A moment bootstrap for the Kondo lattice model on the chain with third-neighbour bonds at n = 4/5

Spin-½ electrons move on an infinite one-dimensional lattice. Each site i also has a localized spin ½, labelled i′. The bonds are of two types:
  α (first neighbours): j–(j+1), with t = 1
  β (third neighbours): j–(j+3), with t = −0.5
Each site has four bonds.

  H = −Σ_bonds t T_ij + Σ_sites J_K S_i·S_i′,

with T_ij = Σ_σ (c†_iσ c_jσ + h.c.), n_i = n_i↑ + n_i↓ and S_i the spin at i. Here J_K = 0.5. There are n = 4/5 electrons per site, and e is the ground-state energy per site. Which families of operators raise the lower bound on e most?

Bounds on e are rounded outwards (lower ones down, upper ones up). Gaps and percentages come from the rounded bounds.

For any operators O_a, the matrix ⟨O_a† O_b⟩ is positive semidefinite. The expectation values (moments) of a ground state averaged over the symmetries of H obey this. So the least energy of all symmetric moments that do, and that have the given density, is a lower bound, which a sum of squares certifies. The equation of motion
  [c_3↑, H] = 0.5 [c_0↑ + c_6↑] − [c_2↑ + c_4↑] + 0.25(S_3′·σ c_3)↑
suggests which O to try, with σ the Pauli matrices.

Positive density matrices on single bonds, kept throughout, give e ≥ −2.45661. At that optimum the amplitudes g = ⟨c†_i↑ c_j↑⟩ around the unprimed orbital of a site have Σg² = 4 × 0.3988² ≈ 0.636, above Pauli's limit ⟨n↑⟩(1 − ⟨n↑⟩) = 0.400 × 0.600 ≈ 0.240. Operators are taken from windows: those of radius 0 and 1, counted in bonds, around the sites 0 1 2 3 hold 4 and 10 sites. Taking as O every c_i and c†_i in the largest window gives −1.61466. That optimum has Σg² = 2 × 0.260² + 2 × 0.173² ≈ 0.195. The orbital is empty, spin up, spin down or doubly occupied with probabilities 0.261, 0.339, 0.339 and 0.061, for which Cauchy–Schwarz allows 0.339(√0.261 + √0.061)² ≈ 0.195. Adding b_iσ = (2n_i,−σ − 1)c_iσ and S_i′ c_i gives −1.43176.

Upper bounds come from trial states. Uncorrelated sites, filled at random so as to minimize just the on-site terms, have energy −0.3. A Fermi sea among frozen local spins (a net spin of 0.46 per site) gives e ≤ −1.35658. Matrix-product states of bond dimension 16, 40 and 100 give e ≤ −1.33923, −1.35440 and −1.36704, the last with Sᶻ = 1/10 per cell. A gap is the distance from a lower bound to −1.36704, relative to the energy −0.3 + 1.36704 = 1.06704 gained over the uncorrelated sites.

Each round now tries every remaining family and keeps the best. One-site operators fill the window of radius 1, and the others that of radius 0, which has 4 bonds. Here a pair i, j is a bond; l is two bonds from i; ñ_i = n_i − 1. Adjoints and all spin components are included, and an index may be primed. A ground state also has ⟨[H, O]⟩ = 0, which is tried for number-conserving O of low degree whose equation needs no new moments. Each entry is the rise of the rounded lower bound, in percent of the distance 0.06472 from −1.43176 to the upper bound, and 0 stands for anything under 0.05.
family | new moments at first | round 1 | round 2
{n_i, n_i², S_i S_i′, S_i, c†_i c_j} | 143 | 0 | 0
{c_i c_i, c_i c_j} | 24 | 0 | 0
ñ_i c_j | 64 | 0 | 0.1
S_i c_j | 201 | 8.1 | kept
c†_i c_j c_j | 64 | 0 | 0.1
S_i S_j | 59 | 0 | 0
S_i b_j | 201 | 0 | 0.4
c†_i c_l | 7 | 0 | 0
S_i c_l | 100 | 0 | 3.6
⟨[H, O]⟩ = 0 | 0 | no equations | 0
Once S_i c_j is in, the gain from S_i c_l grows from 0% to 3.6%.

In the ladder each row adds to those above it. The last columns are some uncertified means at one optimum. Sums and limits use their unrounded values.
added | moments | largest matrix | seconds for this solve alone | lower bound | gap | S_i·S_i′ | T_ij on α | T_ij on β | Σg² | its Cauchy–Schwarz limit
bonds only | 69 | 10 | <0.1 | −2.45661 | 102% | −0.127 | 1.595 | −1.595 | 0.636 | 0.239
c_i | 76 | 10 | <0.1 | −1.61466 | 23% | −0.461 | 1.038 | −0.692 | 0.195 | 0.195
{b_i, S_i′ c_i} | 118 | 30 | <0.1 | −1.43176 | 6.1% | −0.130 | 1.095 | −0.543 | 0.187 | 0.239
S_i c_j | 319 | 46 | 0.3 | −1.42653 | 5.6% | −0.116 | 1.089 | −0.559 | 0.187 | 0.239
S_i c_l | 391 | 54 | 0.5 | −1.42417 | 5.4% | −0.109 | 1.084 | −0.571 | 0.188 | 0.239
all the others at once | 1229 | 86 | 3 | −1.42398 | 5.3% | −0.109 | 1.084 | −0.571 | 0.188 | 0.240
A spin with four neighbours has Σ_j S_i·S_j ≥ −1.5. In the row 'bonds only', the unprimed orbital of a site holds a spin with probability 0.502, which allows −0.753, yet the sum is −0.898. The later rows respect this to 0.01 on that orbital.

From the bound −1.42417 after round 2, leaving out c_i costs 0.36869; {b_i, S_i′ c_i} costs 0.15613; S_i c_j costs 0.00759; S_i c_l costs 0.00236.

The gap 0.05694 of the best bound splits among the terms of H by the difference of their uncertified means:
term | coefficient per site | mean in the bound | in the best trial state | part of the gap
S_i·S_i′ | 0.5 | −0.1090 | −0.0823 | 0.013
T_ij on α bonds | −1 | 1.0841 | 1.1094 | −0.025
T_ij on β bonds | 0.5 | −0.5707 | −0.4330 | 0.069

Result: −1.42398 ≤ e ≤ −1.36704, a gap of 5.3%.